Density-matrix bounds for doublet MgAs as its bond stretches, (5e, 7o)

The bond length is set to r = 2, 2.41, 2.9, 3.5 and 4.1 Å. At each point H is the Coulomb Hamiltonian of 5 electrons in the 7 natural orbitals of a ²A₂ CASSCF/cc-pVDZ solution, with 20 inner orbitals (11 a₁, 1 a₂, 4 b₁, 4 b₂) kept full. This finite model is defined by its integrals in double precision, and its lower bounds say nothing about the continuum.

Orbitals at 2.41 Å (C2v labels; main atomic weights; outer means beyond the valence shells):
1 (a₁): σ on As; As 4p 57%, As 4s 37%
2 (a₁): σ on Mg; Mg 3s 66%, Mg 3p 24%
3 (b₁), 4 (b₂): As 4pπ
5 (a₁): outer As dσ
6 (b₁), 7 (b₂): outer As dπ

E(r) is H's lowest doublet eigenvalue, in millihartree (mEh) from −2433.704 hartree. The correlation energy will mean its depth below Φ, the high-spin determinant of these orbitals with most weight in that state (or the lowest, where none has any). How do the lower bounds hold up along this path, and what do they prove about its shape?

Energy bounds are rounded outwards (lower ones down, upper ones up). The gaps and percentages that follow come from the printed numbers.

⟨H⟩ is linear in the one- and two-electron density matrices (the moments), so its minimum under conditions that every state obeys is a lower bound, here certified in interval arithmetic. The minimizing moments are called the optimum. With annihilators a, occupations n = a†a and their total N, ⟨B†B⟩ ≥ 0 for any linear combination B of monomials aa (D), a†a† (Q) or a†a (G). For aaa (T1) or a†aa (T2), the three-electron terms cancel in ⟨B†B + BB†⟩ ≥ 0. With S_z = S = 1/2, the sum rules are ⟨X(N↑ − 3)⟩ = ⟨X(N↓ − 2)⟩ = ⟨XS₊⟩ = 0 for X = 1 or a†a.

Full CI gives the trial state Ψ (²A₂), which is numerically exact, so the gaps below are the lower bounds' own slack.
r | natural occupations | weight of Φ | correlation energy | E ≤
2 Å | 1.96 1.00 1.00 1.00 0.01 0.01 0.01 | < 0.01 | 84.7 | −6.200
2.41 Å | 1.96 1.00 1.00 1.00 0.02 0.01 0.01 | < 0.01 | 84.6 | −84.974
2.9 Å | 1.96 1.00 1.00 1.00 0.02 0.01 0.01 | < 0.01 | 85.7 | −82.463
3.5 Å | 1.96 1.00 1.00 1.00 0.03 0.01 0.01 | < 0.01 | 86.3 | −50.312
4.1 Å | 1.79 1.02 1.00 1.00 0.19 0.00 0.00 | < 0.01 | 90.1 | −26.138
At every point, Φ is a poor reference. It may lie well above the Hartree–Fock determinant, which would make the relative gaps there look smaller.

Lower bounds, with each gap as a share of the correlation energy:
r | DQ | DQG | DQG+T1 | DQG+T1+T2
2 Å | −119.1 (133%) | −12.61 (7.6%) | −9.72 (4.2%) | −6.366 (0.20%)
2.41 Å | −196.6 (132%) | −90.41 (6.4%) | −88.06 (3.6%) | −85.130 (0.18%)
2.9 Å | −200.0 (137%) | −87.57 (6.0%) | −85.52 (3.6%) | −82.619 (0.18%)
3.5 Å | −184.2 (155%) | −55.83 (6.4%) | −53.65 (3.9%) | −50.488 (0.20%)
4.1 Å | −283 (285%) | −34.60 (9.4%) | −29.86 (4.1%) | −26.412 (0.30%)
mean seconds | 0.1 | 0.2 | 0.4 | 2.5

Next is the DQG optimum, uncertified. An eigenvalue is the least value of a condition's mean square over B with coefficients of norm 1 (– if above −10⁻⁵). At 4.1 Å another doublet is so close that the optimum may resemble a mixture of states.
r | DQG gap | largest difference from Ψ's occupations | T1 eigenvalue | T2 eigenvalue | gap closed by T1
2 Å | 6.41 | 0.036 | −0.010 | −0.019 | 45%
2.41 Å | 5.436 | 0.013 | −0.0083 | −0.016 | 43%
2.9 Å | 5.107 | 0.0099 | −0.0075 | −0.014 | 40%
3.5 Å | 5.518 | 0.013 | −0.011 | −0.018 | 40%
4.1 Å | 8.462 | 0.069 | −0.048 | −0.052 | 56%

At 2.41 Å, Ψ has the leading weights |2111000⟩ 0.977, |1111100⟩ 0.0037, |0111200⟩ 0.0035 (digits are occupations of that point's natural orbitals, in order). The DQG optimum violates T2, for example on orbitals 1 [σ on As] and 2 [σ on Mg]. Take B₁ = n₁↑a₂↓, B₂ = n₁↓a₂↓ and B₃ = a†₁↑a₂↑a₁↓ (braces are anticommutators).
rounded mean of | Ψ | DQG
{B₁†, B₁} = n₁↑n₂↓ + n₁↑(1−n₂↓) = n₁↑ | 0.982 | 0.977
{B₂†, B₂} = n₁↓n₂↓ + n₁↓(1−n₂↓) | 0.982 | 0.976
{B₃†, B₃} = (1−n₁↑)n₁↓n₂↑ + n₁↑(1−n₁↓)(1−n₂↑) | 0.005 | 0.011
{B₁†, B₂} = n₁↑n₁↓n₂↓ + n₁↑n₁↓(1−n₂↓) = n₁↑n₁↓ | 0.978 | 0.973
{B₁†, B₃} = −a†₁↑a†₂↓a₁↑a†₁↑a₂↑a₁↓ = −a†₁↑a†₂↓a₂↑a₁↓ | 0.001 | 0.012
{B₂†, B₃} = −a†₁↑a₂↑a₁↓a†₁↓a†₂↓a₁↓ = a†₁↑a†₂↓a₂↑a₁↓ | −0.001 | −0.012
For B = B₁ − B₂ − B₃, the last column gives ⟨B†B + BB†⟩ = 0.977 + 0.976 + 0.011 − 2×0.973 − 2×0.012 − 2×0.012 = −0.030, against 0.009 in Ψ. Alone, this 3×3 block gives E ≥ −90.14, closing 5.0% of the gap.

That optimum also violates T1, for example on orbitals 1 [σ on As], 2 [σ on Mg] and 5 [outer As dσ]. Take B₁ = a₅↓a₂↓a₁↑ and B₂ = a₅↓a₂↑a₁↓.
rounded mean of | Ψ | DQG
{B₁†, B₁} = n₁↑n₂↓n₅↓ + (1−n₁↑)(1−n₂↓)(1−n₅↓) = 1 − n₁↑ − n₂↓ − n₅↓ + n₁↑n₂↓ + n₁↑n₅↓ + n₂↓n₅↓ | 0.0059 | 0.0184
{B₂†, B₂} = n₁↓n₂↑n₅↓ + (1−n₁↓)(1−n₂↑)(1−n₅↓) | 0.0084 | 0.0037
{B₁†, B₂} = [n₅↓ + (1−n₅↓)]a†₁↑a†₂↓a₂↑a₁↓ = a†₁↑a†₂↓a₂↑a₁↓ | −0.0006 | −0.0120
In the last column the cross term's size exceeds the Cauchy–Schwarz limit √(0.0184×0.0037) = 0.0083. For B = B₁ + 2B₂, ⟨B†B + BB†⟩ = 0.0184 + 4×0.0037 − 4×0.0120 = −0.0148, against 0.0371 in Ψ. Alone, this 2×2 block gives E ≥ −90.38, closing 0.6% of the gap.

At 4.1 Å, where the DQG gap is largest in mEh, Ψ has the leading weights |2111000⟩ 0.858, |1111100⟩ 0.052, |0111200⟩ 0.044. The DQG optimum violates T1, for example on orbitals 1 [σ] and 2, 5 [σ*]. Take B₁ = a₅↓a₅↑a₂↑ and B₂ = a₅↑a₂↓a₁↑.
rounded mean of | Ψ | DQG
{B₁†, B₁} = n₂↑n₅↑n₅↓ + (1−n₂↑)(1−n₅↑)(1−n₅↓) = 1 − n₂↑ − n₅↑ − n₅↓ + n₂↑n₅↑ + n₂↑n₅↓ + n₅↑n₅↓ | 0.587 | 0.551
{B₂†, B₂} = n₁↑n₂↓n₅↑ + (1−n₁↑)(1−n₂↓)(1−n₅↑) | 0.028 | 0.000
{B₁†, B₂} = −[n₅↑ + (1−n₅↑)]a†₂↑a†₅↓a₂↓a₁↑ = −a†₂↑a†₅↓a₂↓a₁↑ | 0.126 | 0.115
In the last column B₂ has a mean square of about zero, which by Cauchy–Schwarz leaves no room for such a cross term. For B = B₁ − 3B₂, ⟨B†B + BB†⟩ = 0.551 + 9×0.000 − 6×0.115 = −0.139, against 0.083 in Ψ. Alone, this 2×2 block gives E ≥ −34.46, closing 1.7% of the gap.

That optimum also violates T2, for example on orbitals 2 [σ*], 4 [As 4pπ] and 5 [σ*]. Take B₁ = a†₄↓a₅↑a₄↑ and B₂ = a†₅↓a₅↑a₂↑.
rounded mean of | Ψ | DQG
{B₁†, B₁} = n₄↑(1−n₄↓)n₅↑ + (1−n₄↑)n₄↓(1−n₅↑) = n₄↓ − n₄↑n₄↓ + n₄↑n₅↑ − n₄↓n₅↑ | 0.204 | 0.195
{B₂†, B₂} = n₂↑n₅↑(1−n₅↓) + (1−n₂↑)(1−n₅↑)n₅↓ | 0.027 | 0.001
{B₁†, B₂} = −[n₅↑ + (1−n₅↑)]a†₄↑a†₅↓a₄↓a₂↑ = −a†₄↑a†₅↓a₄↓a₂↑ | −0.037 | −0.050
In the last column the cross term's size exceeds the Cauchy–Schwarz limit √(0.195×0.001) = 0.014. For B = B₁ + 3B₂, ⟨B†B + BB†⟩ = 0.195 + 9×0.001 − 6×0.050 = −0.096, against 0.225 in Ψ. Alone, this 2×2 block gives E ≥ −34.57, closing 0.4% of the gap.

One point's lower bound and another's upper bound enclose E(4.1 Å) − E(2.41 Å), which the trial energies put at 58.836.
conditions | at least | at most | width over that
DQG | −34.60 − (−84.974) = 50.374 | −26.138 − (−90.41) = 64.272 | 24%
DQG+T1 | −29.86 − (−84.974) = 55.114 | −26.138 − (−88.06) = 61.922 | 12%
DQG+T1+T2 | −26.412 − (−84.974) = 58.562 | −26.138 − (−85.130) = 58.992 | 0.73%
DQG+T1+T2 proves that 2.41 Å is the lowest of these points in this orbital space, whereas DQG+T1 cannot rule out 2.9 Å.